Bounds on the magnetization of the Hubbard model with correlated hopping on a chain with four-rings and four sites per cell at n = 1

Spin-½ electrons move on an infinite one-dimensional lattice with sites A, B, C and D in each cell. Each cell's bonds, with the far end's cell offset in brackets, are of four types:
  α: A–C
  β: B–C, A–B(1)
  γ: B–D
  δ: A–A(1), C–C(1)
Coordination numbers are 4 for A and C, 3 for B, and 1 for D.

  H = Σ_bonds [−t T_ij + κ(X_ij + X_ji)] + Σ_sites U d_i,

with T_ij = Σ_σ (c†_iσ c_jσ + h.c.), n_i = n_i↑ + n_i↓, d_i = n_i↑ n_i↓ and X_ij = Σ_σ (c†_iσ c_jσ + h.c.) n_i,−σ. Here t = 1, κ = 0.4 and U = 5. There is n = 1 electron per site. Let m be twice the total Sᶻ per site, and e(m) the lowest energy per site at that m. How large can m be in a ground state, with and without a field term −b m?

Bounds are rounded outwards (lower ones down, upper ones up), and the lines' intercepts down; a tiny safety margin can shift even round values. Percentages come from the printed numbers, and the percentage of saturation is rounded up.

Lower bounds come from Anderson's argument. In a symmetry-averaged state equivalent terms have equal means, so one cell of H − μ Σ n_i − 2bSᶻ has the same mean as any cluster operator h with the same total coefficient for each type of term. That mean is at least the lowest level of h over all particle numbers, or the sum of these if several clusters share h. The equivalent sites are A ~ C. The coefficients are optimized on the sites A0 C0 B1 C1 (I) and A0 B1 C1 D1 (II), and then on A0 C0 A1 B1 C1 D1 C2, there with T_ij and S_i·S_j allowed on further pairs (S_i the spin at i), in 6 s a point. Sites are named by position, so B1 is site B of cell 1. Upper bounds are from matrix-product states of bond dimension up to 56. The gap between the two is given relative to the energy 0.240 that the lowest trial state gains over uncorrelated sites, filled at random so as to minimize just the on-site terms. These have energy 0.

At m = 1/4, with sites numbered from 1 as listed, the coefficients on four sites, at μ = 3.48 and b = 0.17, round to
  h on I = −T_12 − 0.42 T_13 − 0.94 T_34 − 2 T_24 + 0.33 X_12 + 0.47 X_21 + 0.13 X_31 + 0.22 X_34 + 0.18 X_13 + 0.4 X_43 + 0.8 X_42 + 0.8 X_24 − 0.07 d_1 + 5.65 d_2 + 4.35 d_4 + 1.99 d_3 − 0.12 n_1 − 3.74 n_2 − 3.01 n_4 − 1.01 n_3 − 0.06 Sᶻ_1 − 0.3 Sᶻ_2 − 0.32 Sᶻ_4 − 0.08 Sᶻ_3.
  h on II = −0.64(T_12 + T_23)/2 − T_24 + 0.45(X_21 + X_23)/2 + 0.22(X_12 + X_32)/2 + 0.4 X_24 + 0.4 X_42 + 0.07(d_1 + d_3)/2 + 3.01 d_2 + 5 d_4 − 0.09(n_1 + n_3)/2 − 2.47 n_2 − 3.48 n_4 − 0.26 Sᶻ_2 − 0.34 Sᶻ_4.
With 0, 1, 2, … electrons the lowest levels are about 0.00, −5.76, −8.47, −9.291, −9.294, −9.295, −8.24, −6.14, −3.84 on I; 0.00, −4.27, −6.37, −6.453, −6.451, −6.450, −6.40, −5.73, −4.00 on II. The proved minima give e ≥ [−9.2946 − 6.4529 + 3.48 × 4 + 0.17]/4 ≥ −0.415. A separate certificate, not shown, has less rounded coefficients, and its own minima over all particle numbers give −0.414.

At m = 5/6, the coefficients on four sites, at μ = 3.49 and b = 0.89, round to
  h on I = −T_12 − 0.63 T_13 − 1.37 T_34 − 2 T_24 + 0.38 X_12 + 0.42 X_21 + 0.29 X_31 + 0.51 X_34 + 0.28 X_13 + 0.52 X_43 + 0.8 X_42 + 0.8 X_24 − 0.16 d_1 + 6.22 d_2 + 3.94 d_4 + 5 d_3 − 0.16 n_1 − 4.04 n_2 − 2.78 n_4 − 3.39 n_3 − 0.66 Sᶻ_1 − 1.49 Sᶻ_2 − 1.41 Sᶻ_4 − 1.53 Sᶻ_3.
  h on II = −T_24 + 0.4 X_24 + 0.4 X_42 + 5 d_4 − 0.1 n_2 − 3.49 n_4 − 0.25 Sᶻ_2 − 1.78 Sᶻ_4.
The levels are about 0.00, −6.68, −11.03, −12.909, −12.917, −12.921, −11.32, −8.83, −5.74 on I; 0.00, −4.608, −4.608, −4.608, −4.608, −4.608, −4.605, −4.597, −2.18 on II. The proved minima give e ≥ [−12.9209 − 4.6082 + 3.49 × 4 + 0.89 × 10/3]/4 ≥ −0.151. A separate certificate with less rounded coefficients gives −0.149.

The table's other lower bounds, including all those on 7 sites, come from separate certificates that are not shown. Unless stated otherwise, what follows uses the better lower bound in each row. Full polarization is m = 1. Each certificate holds at every m, as a line of slope b below e(m).
m | lower bound, 4 sites | lower bound, 7 sites | upper bound | gap | the better bound's line
0 | −0.430 | −0.289 | −0.240 | 20% | −0.289
1/4 | −0.414 | −0.271 | −0.224 | 20% | −0.302 + 0.122m
1/2 | −0.359 | −0.232 | −0.188 | 18% | −0.33 + 0.196m
2/3 | −0.298 | −0.193 | −0.148 | 19% | −0.391 + 0.297m
3/4 | −0.224 | −0.164 | −0.122 | 18% | −0.456 + 0.389m
5/6 | −0.149 | −0.116 | −0.088 | 12% | −0.693 + 0.692m
The fully polarized state is a single product state, with e(1) = 0 exactly.

Without a field, no line may lie above a trial energy at the ground state's m. Here the state with m = 0 reaches −0.240, so m ≤ (−0.240 + 0.330)/0.196 ≤ 0.46. That is 46% of saturation at most. By convexity and spin reversal e(0) is the minimum, so full polarization costs at least 0.000 + 0.240 = 0.24 and at most 0.000 + 0.289 = 0.289 per site. To beat the state with m = 5/6, saturation needs b ≥ (0.000 + 0.088)/(1/6) ≥ 0.528.

In a field, m minimizes e − bm. A line a + sm and a trial value Φ of e − bm then require a + (s − b)m ≤ Φ.
  At b = 0.1 the state with m = 1/4 reaches −0.249, so m ≤ (−0.249 + 0.456)/(0.389 − 0.1) ≤ 0.72.
  At b = 0.3 the state with m = 2/3 reaches −0.348, so m ≥ (−0.348 + 0.302)/(0.122 − 0.3) ≥ 0.25 and m ≤ (−0.348 + 0.693)/(0.692 − 0.3) ≤ 0.89.
  At b = 0.4 the state with m = 3/4 reaches −0.422, so m ≥ (−0.422 + 0.330)/(0.196 − 0.4) ≥ 0.45 and m ≤ (−0.422 + 0.693)/(0.692 − 0.4) ≤ 0.93.
  At b = 0.6 the state with m = 1 reaches −0.600, so m ≥ (−0.600 + 0.391)/(0.297 − 0.6) ≥ 0.68.

Convexity also brackets the field that holds a given m between chords (lower limits under 0.01 are left out):
  m = 1/4: b ≤ (−0.148 + 0.271)/(5/12) ≤ 0.30
  m = 1/2: b ≥ (−0.232 + 0.240)/0.5 ≥ 0.01 and b ≤ (−0.088 + 0.232)/(1/3) ≤ 0.44
  m = 2/3: b ≥ (−0.193 + 0.224)/(5/12) ≥ 0.07 and b ≤ (0.000 + 0.193)/(1/3) ≤ 0.58
  m = 3/4: b ≥ (−0.164 + 0.224)/0.5 ≥ 0.12 and b ≤ (0.000 + 0.164)/0.25 ≤ 0.66
  m = 5/6: b ≥ (−0.116 + 0.188)/(1/3) ≥ 0.21 and b ≤ (0.000 + 0.116)/(1/6) ≤ 0.70